Casimir inequalities for the spin-(½, 2, 2, ½) Heisenberg chain of linked squares

Each cell n ∈ ℤ has spins aₙ, bₙ, cₙ and dₙ of lengths ½, 2, 2 and ½ (ħ = 1), and

H = Σₙ [4 (aₙ·bₙ + aₙ·cₙ + bₙ·dₙ + cₙ·dₙ) + 3 dₙ·aₙ₊₁].

Bound the ground-state energy per cell, e, in exact rationals by adding angular momenta.

Bounds and percentage ranges are rounded outwards (lower ends down, upper ends up), but a fraction's decimal after ≈ is rounded to the nearest. The gap and percentages come from the printed bounds.

Averaged over n, let x = ⟨aₙ·bₙ + aₙ·cₙ + bₙ·dₙ + cₙ·dₙ⟩/4 and y = ⟨dₙ·aₙ₊₁⟩, so that e = 16x + 3y. A block here is two groups of spins, with one coupling inside each and one between them. The pairs in a group of total length A add up to [A(A + 1) − Σs(s + 1)]/2, and groups of lengths A ≥ B have a scalar product in [−B(A + 1), AB]. A block's lowest level, averaged over its images under the lattice's symmetries, is a linear inequality on the means, and a linear program combines these.

Single bonds give x ≥ −3/2 and y ≥ −3/4, so e ≥ −24 − 9/4 = −105/4 = −26.25.

Blocks of three spins:
- a₁·(b₁ + c₁) ≥ −½×(4 + 1), so x ≥ −5/4 (the last optimum had −3/2).
- d₁·(c₁ + a₂) ≥ −½×(5/2 + 1), so x + y ≥ −7/4 (was −9/4).
Then e = 13x + 3(x + y) ≥ −65/4 − 21/4 = −43/2 = −21.5. An optimal point is x = −5/4, y = −1/2.

Blocks of four spins:
- d₁·(b₁ + c₁ + a₂) ≥ −½×(9/2 + 1), so 2x + y ≥ −11/4 (was −3).
Then e = 10x + 3(2x + y) ≥ −25/2 − 33/4 = −83/4 = −20.75. An optimal point is x = −5/4, y = −1/4. Such blocks of five or six gain nothing in x and y alone.

All two-group blocks of up to six among seven consecutive spins (ordered a₁, b₁, c₁, d₁, a₂, …), with 11 unknowns, stay at −83/4.

From above, take products of blocks in which two groups at full length are coupled to their least total spin. The projection theorem gives the moments, and a bond between blocks has their product. Periods of 1 and 2 cells were searched.
- Single spins, repeated every two cells: point a₁, d₁, b₂, c₂ up and b₁, c₁, a₂, d₂ down. Then x = −1 and y = −1/4, so e ≤ −67/4 = −16.75.
- Pairs: nothing lower was found.
- Up to five spins, repeated every two cells: couple b₁ + c₁ (spin 4) with a₁ + d₁ (spin 1) to total spin 3, pointing up, so that, for example, ⟨a₁·b₁⟩ = −5/4, ⟨bᶻ₁⟩ = 15/8 and ⟨aᶻ₁⟩ = −3/8; likewise b₂ + c₂ with a₂ + d₂, pointing down. Then x = −5/4 and y = −9/64, so e ≤ −1307/64 ≈ −20.4219.

Numerically, locally translation-invariant density matrices on 7 spins certify e ≥ −20.628 (0.8 s for the best cluster tried), and a matrix-product state of bond dimension 32 certifies e ≤ −20.543 (2 s). The gap between the rational bounds −83/4 and −1307/64 is 0.328, about 1.6% of |e| ≈ 20.543. By the numerical bounds, the rational lower bound's own error is 37 to 64% of that gap.

The matrix-product state has x = −1.2456 and y = −0.2045 (uncertified). Its excess over −83/4, which includes its own error, is the sum of each inequality's slack times its multiplier:

inequality | slack | multiplier | product
x ≥ −5/4 | 0.0044 | 10 | 0.0440
2x + y ≥ −11/4 | 0.0543 | 3 | 0.1629

These products, from the rounded means, add up to 0.2069.

With coupling J on the y bonds, e = 16x + Jy. The inequalities above give:

J | optimal x, y | e ≥
0 to 8 | −5/4, −1/4 | −20 − (1/4)J
8 to 16 | −1, −3/4 | −16 − (3/4)J